Error bounds on the dipole moment μ_z of cyclopropanone

Cyclopropanone, C₃H₄O, has the SMILES O=C1CC1, whose order numbers its heavy atoms. The conformer taken has these (x, y, z) in Å and their images under x → −x and y → −y: O1 (0, 0, 2.14), C2 (0, 0, 0.94), C3 (0, 0.79, −0.31), H on C3 (−0.91, 1.29, −0.61). Ĥ is the Coulomb Hamiltonian of 10 electrons (20 more are frozen) in 9 orbitals: 3b₂² 1a₂² 2b₁² 8a₁² 4b₂² of Hartree–Fock (RHF) in cc-pVDZ, and the span of their 4 most occupied MP2 natural virtuals. Its rounded integrals define a finite-basis problem, not the continuum one. Energies are in mEh, with totals counted from E(RHF) = −190.740 Eh. The Fock levels are 3b₂ −608 (48% on O1), 1a₂ −550 (52% on H), 2b₁ −513 (62% on O1), 8a₁ −463, 4b₂ −384 (43% on O1), 3b₁ 335 (61% on C2), 5b₂ 432, 9a₁ 645 (48% on C2) and 6b₂ 834. Percentages are uncertified weights of orbitals on atoms (all H together) and, below, of vectors in excitations i → a of the RHF determinant (only the largest are listed).

ψ is the lowest of 1380 ¹A₁ states (in C₂v), and A is the dipole moment μ_z, Σqz over all charges q, about the centre of nuclear charge (in D). Operators are projected on these states. Enclose ⟨A⟩ in ψ from the means E, a and standard deviations σ, Δ of Ĥ, A in trial states φ: configuration interaction truncated by excitation rank. A sharp floor under the second level may be used. Bounds are rounded outwards. Widths are taken from the printed bounds; other table entries, intermediate steps and diagnostics use unrounded values.

As an exception, ratios quoted in the text come from the printed numbers. Bounds on sin θ and the margin after ± are rounded up, and the worst-case cos θ down.

The one-electron matrix of A has the rounded eigenvalues −7.55, −7.09, −3.78, −1.53, 1.17, 2.09, 3.58, 4.79, 4.87, and the frozen electrons add −0.56. Filling the unrounded ones from either end with 5 pairs gives A₋ = −38.2 ≤ A ≤ A₊ = 32.5. Shell by shell, RHF gives −0.562 (frozen electrons) − 2×3.343 (3b₂) + 2×4.874 (1a₂) − 2×4.668 (2b₁) + 2×3.465 (8a₁) − 2×1.617 (4b₂) ≈ −3.14. The determinant's Δ² = 2×2.75² (2b₁ → 3b₁) + 2×1.99² (4b₂ → 6b₂) + 2×1.94² (4b₂ → 5b₂) + 2×0.508² (8a₁ → 9a₁) + … ≈ 5.61², and its σ² = 351² is 20% 2b₁² → 3b₁², 17% 2b₁ 4b₂ → 3b₁ 6b₂ and 15% 3b₂ 2b₁ → 3b₁ 6b₂. The second ¹A₁ level (82% 4b₂ → 5b₂), rounded down, is β = 405. A verified Cholesky factorization of Ĥ − β plus a rank-one term proves that only ψ lies below it (this step needs the whole matrix, and is not timed below).

Write ψ = φ cos θ + χ sin θ, with χ ⊥ φ. Any admixture of levels above β adds to the spread of φ's energy, so (Temple, Eckart) tan θ ≤ σ/(β − E), which for CISD is 94.44/(405 + 73.6): at worst, sin θ = 0.1936 and cos θ = 0.9810. If B ⪰ 0 has mean b in φ, Cauchy–Schwarz gives ⟨B⟩ ≥ ⟨ψ|B|φ⟩²/b ≥ (b cos θ − Δ sin θ)²/b for a positive bracket (Weinhold). Here a = −2.95 and Δ = 4.920. For B = A + 38.2 the bracket is 35.25×0.9810 − 4.920×0.1936 = 33.63, so ⟨A⟩ ≥ −38.2 + 33.63²/35.25 ≈ −6.2. For B = 32.5 − A the bracket is 35.45×0.9810 − 4.920×0.1936 = 33.82, so ⟨A⟩ ≤ 32.5 − 33.82²/35.45 ≈ 0.3. Without Δ, the bound a ± (A₊ − A₋) sin θ = −2.95 ± 13.7 is 4.2 times as wide.

The same steps for each trial state, with the milliseconds taken to find it, give:
φ | dimension | ms | E | σ | a | Δ | sin θ ≤ | lower | upper
RHF | 1 | <0.1 | 0.0 | 351 | −3.14 | 5.61 | 0.656 | −23.4 | 17.4
CISD | 68 | 0.4 | −73.6 | 94.4 | −2.95 | 4.92 | 0.194 | −6.2 | 0.3
CISDT | 280 | 2 | −74.5 | 80.0 | −2.98 | 4.89 | 0.165 | −5.6 | −0.4
CISDTQ | 723 | 27 | −76.6 | 13.7 | −2.96 | 4.85 | 0.0285 | −3.27 | −2.65
CISDTQ5 | 1125 | 110 | −76.7 | 8.66 | −2.96 | 4.85 | 0.0180 | −3.15 | −2.77
CISDTQ56 | 1334 | 190 | −76.7 | 0.810 | −2.963 | 4.85 | 0.00169 | −2.980 | −2.947

The RHF value, −3.1391, is first excluded by CISDTQ56, and that proves that correlation in this space raises ⟨A⟩ by 0.159 to 0.193 D. ⟨A⟩ is negative, as CISDT is the first to prove. The width at CISDTQ56 is 19% of 0.176, the distance from RHF's −3.139 to the uncertified true −2.963.

Diagonalization (uncertified) gives E₀ = −76.69 and ⟨A⟩ = −2.9635, and locates the slack. For some of the trial states, the table compares the bound on sin θ that an exact E₀ would allow with the true value, and then shows what the error χ is made of and how much it changes ⟨A⟩:
φ | E − E₀ | Eckart's √((E − E₀)/(β − E₀)) | true sin θ | χ | unsigned cosine of χ and (A − a)φ | linear term, sin 2θ ⟨χ, Aφ⟩ | ⟨A⟩ − a
CISD | 3.1 | 0.080 | 0.035 | 65% quadruples | 0.059 | −0.020 | −0.016
CISDT | 2.2 | 0.068 | 0.029 | 93% quadruples | 0.053 | 0.015 | 0.017
CISDTQ | 0.045 | 0.0097 | 0.0033 | 61% 5-fold excitations | 0.020 | −0.00063 | −0.00058
CISDTQ5 | 0.017 | 0.0060 | 0.0020 | 97% 6-fold excitations | 0.013 | 0.00025 | 0.00027
CISDTQ56 | 0.00012 | 0.00050 | 0.00015 | 69% 7-fold excitations | 0.00044 | 6.3×10⁻⁷ | 7.6×10⁻⁷

At CISDT, the bound on sin θ is 5.7 times the truth: it allows for an error only 482 above E₀, while the root-mean-square excitation is 2760. For CISDT, (A − a)φ is 93% singles and χ mainly quadruples, and taking the two as parallel overstates the linear term 19-fold.

With CISDTQ56's sin θ ≤ 0.00169, other observables are bounded too:
observable | range | RHF | a | Δ | lower | upper
inverse-distance sum at C3, Σ1/r over the active electrons, with r measured from the C3 nucleus, averaged over its C₂v images (in a₀⁻¹) | [2.99, 5.45] | 3.8509 | 3.8619 | 0.197 | 3.8612 | 3.8627
number of promoted electrons, the total occupation of the orbitals that RHF leaves empty | [0, 8] | 0 | 0.1018 | 0.447 | 0.1003 | 0.1034

Varying O1–C2 (moving its two sides rigidly), with new orbitals, CISDTQ56 gives:
O1–C2 | β − E | σ | sin θ ≤ | range | a | Δ | lower | upper
1.00 Å | 480 | 0.442 | 0.000922 | [−29.7, 24.2] | −1.429 | 4.78 | −1.438 | −1.419
1.20 Å | 482 | 0.810 | 0.00169 | [−38.2, 32.5] | −2.963 | 4.85 | −2.980 | −2.947
1.40 Å | 435 | 0.994 | 0.00229 | [−51.1, 29.8] | −4.188 | 5.55 | −4.214 | −4.162
1.60 Å | 369 | 2.44 | 0.00661 | [−57.5, 31.4] | −5.32 | 6.22 | −5.41 | −5.23
1.90 Å | 347 | 1.60 | 0.00460 | [−71, 31] | −6.32 | 6.27 | −6.38 | −6.25

So ⟨A⟩ falls at each step from 1.00 Å to 1.90 Å.